Sharing the kinetic energy among the terms of the potential 2 ln r + 4r + 0.5r^(3/2) + r⁴

In the continuum in three dimensions, H = −∇² + V(r) (ħ = 1, mass ½), with V(r) = 2 ln r + 4r + 0.5r^(3/2) + r⁴. Bound the lowest level E for ℓ = 0, ℓ = 4 and ℓ = 6 by splitting H into four one-term problems. Errors, in brackets, are relative to the kinetic energy.

Bounds are rounded outwards (lower ones down, upper ones up), and the scaled levels ε are rounded down. Errors come from the printed numbers.

Give each term a share x of T = −∇². The lowest level of a sum is at least the sum of the lowest levels, which by scaling are 2[ε − ½ ln(2/x)] for 2 ln r, 4^(2/3) x^(1/3) ε for 4r, 0.5^(4/7) x^(3/7) ε for 0.5r^(3/2) and x^(2/3) ε for r⁴. Each ε is the level for coefficients of unit size. It depends on λ, where the centrifugal term is (λ² − ¼)/r². Validated node counts bound ε from below. The best shares make ⟨T⟩ equal in the pieces' own ground states. Next, λ²/r² can have its own shares y, so that a piece's kinetic part is proportional to x(−d²/dr² − 1/(4r²)) + yλ²/r², and its own λ is λ√(y/x). The best y make the pieces agree on ⟨1/r²⟩ too. Moments are uncertified, as is a piece's slack, which is its energy in the true state minus its lowest level. Errors are measured from the middle of the true level's interval.

For ℓ = 0, λ = 0.5, and the true level has 6.63582 < E < 6.63583, ⟨T⟩ ≈ 3.83 and ⟨1/r²⟩ ≈ 5.38. With ε = 1.04433, 2.3381, 2.70809 and 3.79967, equal shares give 0.009 + 3.712 + 1.006 + 1.508, or E ≥ 6.23 (11%), and ⟨T⟩ ≈ 4.00, 4.95, 1.72 and 4.02. Shares 0.264, 0.3739, 0.0631 and 0.299 give 0.0637 + 4.2445 + 0.5577 + 1.6990, or E ≥ 6.564 (1.9%), with ⟨T⟩ ≈ 3.79, 3.78, 3.79 and 3.79, and ⟨1/r²⟩ ≈ 6.16, 5.46, 5.24 and 4.57. With both kinds of share:
term | x | y | own λ | ε | level | ⟨1/r²⟩ | share of slack
2 ln r | 0.22 | 0.341 | 0.62249 | 1.13933 | 0.0714 | 5.41 | 40%
4r | 0.365 | 0.3828 | 0.51205 | 2.35163 | 4.2349 | 5.40 | 11%
0.5r^(3/2) | 0.065 | 0.0592 | 0.47717 | 2.67142 | 0.5572 | 5.41 | under 1%
r⁴ | 0.35 | 0.217 | 0.39370 | 3.47785 | 1.7273 | 5.40 | 49%
This sums to E ≥ 6.590 (1.2%), so y removes 36% of the error. The radial function exp(−½(r/b)²) has ⟨H⟩ ≈ 1.5/b² + 0.03648997 + 2 ln b + 4.513517b + 0.639229b^(3/2) + 3.75b⁴. At b = 0.627 that is 3.815541 − 0.897128 + 2.829975 + 0.317364 + 0.579564, so E ≤ 6.6454 (0.25%). The radial function exp(−½(r/b)^1.9) has ⟨H⟩ ≈ 1.371388/b² + 0.113492 + 2 ln b + 4.7084b + 0.682773b^(3/2) + 4.59393b⁴. At b = 0.599 that is 3.82214 − 0.91150 + 2.82033 + 0.31653 + 0.59141, so E ≤ 6.6390 (0.083%).

For ℓ = 4, λ = 4.5, and the true level has 26.75349 < E < 26.75350, ⟨T⟩ ≈ 14.6 and ⟨1/r²⟩ ≈ 0.578. With ε = 2.49711, 5.79442, 8.45069 and 19.3012, equal shares give 2.91 + 9.20 + 3.14 + 7.66, or E ≥ 22.9 (26%), and ⟨T⟩ ≈ 4.00, 12.3, 5.38 and 20.4. Shares 0.0688, 0.194, 0.0439 and 0.6933 give 1.6245 + 8.4525 + 1.4896 + 15.1193, or E ≥ 26.685 (0.47%), with ⟨T⟩ ≈ 14.5, 14.5, 14.5 and 14.5, and ⟨1/r²⟩ ≈ 0.620, 0.601, 0.594 and 0.567. With both kinds of share:
term | x | y | own λ | ε | level | ⟨1/r²⟩
2 ln r | 0.033 | 0.0774 | 6.8917 | 2.8748 | 1.64521 | 0.578
4r | 0.13 | 0.209 | 5.7058 | 6.63209 | 8.46587 | 0.579
0.5r^(3/2) | 0.034 | 0.0464 | 5.2569 | 9.44931 | 1.49285 | 0.578
r⁴ | 0.803 | 0.6672 | 4.1019 | 17.5252 | 15.14049 | 0.578
This sums to E ≥ 26.7444 (0.062%), so y removes 87% of the error. The radial function r⁴ exp(−½(r/b)^2.2) has ⟨H⟩ ≈ 7.070315/b² + 1.3692 + 2 ln b + 8.109446b + 1.46638b^(3/2) + 21.39705b⁴. At b = 0.697 that is 14.55369 + 0.64726 + 5.65228 + 0.85329 + 5.04993, so E ≤ 26.7565 (0.021%).

For ℓ = 6, λ = 6.5, and the true level has 37.46849 < E < 37.46850, ⟨T⟩ ≈ 21.0 and ⟨1/r²⟩ ≈ 0.424. With ε = 2.82191, 7.1559, 11.0528 and 28.8151, equal shares give 3.56 + 11.36 + 4.11 + 11.44, or E ≥ 30.4 (34%), and ⟨T⟩ ≈ 4.00, 15.1, 7.04 and 30.5. Shares 0.0476, 0.153, 0.0368 and 0.7626 give 1.9058 + 9.6442 + 1.8064 + 24.0520, or E ≥ 37.408 (0.29%), with ⟨T⟩ ≈ 21.0, 21.0, 21.0 and 21.0, and ⟨1/r²⟩ ≈ 0.448, 0.439, 0.435 and 0.420. With both kinds of share:
term | x | y | own λ | ε | level | ⟨1/r²⟩
2 ln r | 0.021 | 0.0522 | 10.248 | 3.24049 | 1.92460 | 0.424
4r | 0.097 | 0.163 | 8.4260 | 8.35387 | 9.67204 | 0.424
0.5r^(3/2) | 0.027 | 0.0387 | 7.7819 | 12.6668 | 1.81291 | 0.424
r⁴ | 0.855 | 0.7461 | 6.0720 | 26.7012 | 24.05331 | 0.424
This sums to E ≥ 37.4628 (0.027%), so y removes 91% of the error. The radial function r⁶ exp(−½(r/b)^2.3) has ⟨H⟩ ≈ 11.13614/b² + 1.56219 + 2 ln b + 8.87012b + 1.66951b^(3/2) + 28.6136b⁴. At b = 0.728 that is 21.01222 + 0.92728 + 6.45745 + 1.03702 + 8.03707, so E ≤ 37.4711 (0.012%).